Weighted clusters for the spin-1/2 J–Q model on a 1/4-depleted triangular lattice, J = (1, 1, 0.5, 0.2), Q = 0.5

Spins 1/2 sit on an infinite triangular lattice with 1/4 of its sites removed. Its 2D cell has nine sites (A1 to A6, B1 to B3), and B2(−1,0) is B2 shifted by (−1,0) cells. Each cell's 21 bonds form four symmetry classes:
class 1, J₁ = 1: A1–A5, A2–A6, A3–A4 (making dimers)
class 2, J₂ = 1: A1–B1, A2–B2, A3–B3, A4–B2(−1,0), A5–B3(1,−1), A6–B1(0,1) (making three-site paths)
class 3, J₃ = 0.5: A1–B2, A2–B3, A3–B1, A4–B1, A5–B2, A6–B3 (making three-site paths)
class 4, J₄ = 0.2: A1–A2, A1–A3, A2–A3, A4–A5(−1,0), A4–A6(0,−1), A5–A6(1,−1) (making triangles)
H = Σ J Sᵢ·Sⱼ − Q Σ R counts each bond once, with Q = 0.5 and ħ = 1. Each cell has a term R on the rings A1–A2–A3–B1, A1–A2–B3–A3, A1–A3–A2–B2, A4–A5(−1,0)–A6(0,−1)–B1, A4–A5(−1,0)–B3(0,−1)–A6(0,−1) and A4–A6(0,−1)–A5(−1,0)–B2(−1,0). On a ring 1–2–3–4, R = Π₁₂Π₃₄ + Π₁₄Π₂₃, with the singlet projector Πᵢⱼ = 1/4 − Sᵢ·Sⱼ. Bound the ground-state energy per site, e.

Bounds are rounded outwards (lower ones down, upper ones up). Unless stated otherwise, gaps and percentages come from the printed numbers.

Let c₁, c₂, c₃, c₄ be the means of ⟨S·S⟩ over each class and r that of ⟨R⟩ over the rings. Then e = (1/3)c₁ + (2/3)c₂ + (1/3)c₃ + (2/15)c₄ − (1/3)r. One bond has S·S = −3/4, 1/4 at total spin 0, 1, with levels −0.75, 0.25 in classes 1 and 2; −0.375, 0.125 in class 3; −0.15, 0.05 in class 4. R lies between 0 and 3/2. Term by term, e ≥ −(5/3) × 0.75 − (2/3) × 0.375 − (2/3) × 0.15 = −1.6000.

Any state bounds e from above. These repeat a unit along the given cell vectors, perhaps with commuting or disjoint gates on top, so that interval arithmetic can evaluate them on the infinite lattice.
optimized unit | repeated by | e ≤
nine unentangled spins | (1,0) (0,1) | −0.3341
one 9-site cluster | (1,0) (0,1) | −0.5128
one 15-site and one 12-site cluster joined by five 4-site and two 3-site gates | (1,0) (1,−3) | −0.5292

For Anderson's cluster bound, spread one cell's total couplings, 3 for c₁, 6 for c₂, 3 for c₃, 1.2 for c₄ and −3 for r, over the matching terms in a cluster, to make an operator W. Averaged over its symmetry copies, ⟨W⟩ = 9e in the ground state, so e ≥ λ/9 for its lowest eigenvalue λ. The weights can be tuned, and other terms added with weights that cancel over equivalent places, since neither changes that average. These are five of 46 clusters tried with tuned weights, each the best trade-off of bound and simplicity in its size range, except III, picked as a weaker contrast:
I, A1 with its five neighbours and one further site: A1, B1, A3, A2, B2, A5, A4(1,0)
II, A1 with its five neighbours and three further sites: A1, B1, A3, A2, B2, A5, A4, A4(1,0), B3
III, a class-4 triangle with its six neighbours: A1, A2, A3, B1, B2, B3, A4, A5, A6
IV, B1 with its four neighbours and six further sites: B1, A3, A4, A1, A6(0,−1), A2, A5(−1,0), B2, B3(0,−1), A5, A2(0,−1)
V, B1 with its four neighbours and eight further sites: B1, A3, A4, A1, A6(0,−1), A2, A5(−1,0), B2, B3(0,−1), A5, A2(0,−1), B3, B2(−1,0)

The table has certified lower bounds on e, with the number of free weights in brackets. The gap is from a row's best bound to the best trial state's energy, relative to 0.4875, that state's depth below the infinite-temperature energy −1/24.
cluster | sites | bonds by class | equal weights | tuned weights | added pair terms | added four-site terms | gap | seconds
I | 7 | 1+3+3+4 | −0.7632 | −0.6428 (8) | −0.6420 (10) | −0.6383 (19) | 22% | 0.1
II | 9 | 2+4+5+4 | −0.6574 | −0.6285 (13) | −0.6278 (22) | −0.6229 (118) | 19% | 3
III | 9 | 3+3+6+3 | −0.6964 | −0.6595 (1) | none free | none free | 27% | 0.1
IV | 11 | 3+4+6+6 | −0.7361 | −0.6170 (7) | −0.6103 (10) | −0.6032 (25) | 15% | 0.9
V | 13 | 3+6+8+6 | −0.6937 | −0.6063 (10) | −0.6000 (18) | not run | 15% | 2
On V, tuned weights close 53% of the gap from −0.6937 and added pair terms 3.8%. The 7 sites of I beat the 9 of III by 0.0212.

Number the sites of V from 1 to 13. Each row's terms share its weight evenly.
for | terms | equal weight | mean in a ground state of that W | tuned weight
c₁ | 2–3 | 1 | −0.183 | 1.01
c₁ | 4–10, 5–11 | 2 | −0.501 | 1.99
c₂ | 1–4, 1–5 | 2 | −0.350 | 5.08
c₂ | 2–12, 3–13 | 2 | −0.663 | 0.73
c₂ | 6–8, 7–9 | 2 | −0.673 | 0.19
c₃ | 1–2, 1–3 | 0.75 | −0.019 | 1.83
c₃ | 4–8, 5–9 | 0.75 | 0.135 | 0.97
c₃ | 6–12, 7–13 | 0.75 | −0.024 | 0.18
c₃ | 8–10, 9–11 | 0.75 | −0.237 | 0.02
c₄ | 2–4, 3–5 | 0.4 | −0.147 | 1.98
c₄ | 2–6, 3–7 | 0.4 | −0.015 | −0.64
c₄ | 4–6, 5–7 | 0.4 | −0.197 | −0.14
r | 3–7–5–1, 4–6–2–1 | −1 | 0.358 | −1.43
r | 3–7–9–5, 4–2–6–8 | −1 | 0.451 | −0.58
r | 3–5–7–13, 4–6–12–2 | −1 | 0.624 | −0.99
Equal weights let c₂ be −0.673 on 6–8 but −0.350 on the equivalent 1–4. Tuning gives these two terms the weights 0.095 and 2.5, and both means become −0.434 in a mixture of the tuned W's lowest states. For total Sᶻ = 1/2, 3/2, 5/2, 7/2, 9/2, W's lowest levels are −5.4579, −5.4579, −5.4420, −4.9147, −3.3056, and no other sector goes below the least of them. With these rounded weights, interval Cholesky factorization proves W ≥ −5.4579, so e ≥ −0.6065. The table's −0.6063 comes from a separate certificate, with the weights tuned to seven decimals.

That optimum still tells apart operators that the lattice makes equivalent. Added terms equalize the sets (a), (b) and (c) in turn, each the best of up to four tried, using four of the eight further free weights.
set | added terms | mean just before its turn | weight
(a) | S·S on 2–5, 3–4 | 0.056 | −0.74
(a) | S·S on 6–10, 7–11 | 0.136 | 0.74
(b) | S·S on 1–8, 1–9 | −0.028 | 0.17
(b) | S·S on 1–12, 1–13 | −0.040 | −0.05
(b) | S·S on 8–12, 9–13 | −0.151 | −0.12
(c) | S·S on 1–10, 1–11 | 0.166 | −0.25
(c) | S·S on 2–13, 3–12 | 0.188 | 0.25
The 15 earlier weights are now 0.68, 2.32, 5.35, 0.56, 0.09, 1.2, 1.33, 0.01, 0.46, 1.82, −1.09, 0.47, −1.57, −0.7, −0.73. With this rounding, W ≥ −5.4019, so e ≥ −0.6003, a gain of 0.0062. With unrounded weights, the three steps bring 82%, 13% and 5% of the gain. The table's −0.6000 comes from a separate certificate, with all 18 free weights tuned to seven decimals.

The best lower bound is the table's entry for V with added pair terms, whose certificate isn't printed. So −0.6000 ≤ e ≤ −0.5292, which is 0.1951 to 0.2659 below the unentangled state's −0.3341. Diagonalizing 18 sites with periods (1,0) (1,−2) gives an uncertified −0.5799.
uncertified mean | optimum of cluster V | best trial state | difference × coefficient in e
c₁ | −0.3600 | −0.3302 | 0.0099
c₂ | −0.4279 | −0.4134 | 0.0097
c₃ | −0.0312 | −0.0104 | 0.0069
c₄ | −0.1421 | −0.1049 | 0.0050
r | 0.4960 | 0.3784 | 0.0392
The last column adds up to 0.0707, which differs from cluster V's gap of 0.0708 owing to rounding.

Retuning cluster V, without added terms, at other values of Q gives these bounds, beside some of its uncertified means:
Q | e ≥ | r
−0.1 | −0.4599 | 0.21
0.1 | −0.4951 | 0.32
0.3 | −0.5442 | 0.42
0.7 | −0.6807 | 0.59
0.9 | −0.7620 | 0.63
1.3 | −0.9357 | 0.67
Used as a trial state at another Q, the original ground state has energy e + (−(2/3)r)(Q − 0.5), which can't be below that row's bound. Since e ≤ −0.5292, Q = 1.3 gives r ≤ (−0.9357 + 0.5292)/(−8/15) ≤ 0.763 and Q = −0.1 gives r ≥ (−0.4599 + 0.5292)/0.4 ≥ 0.173.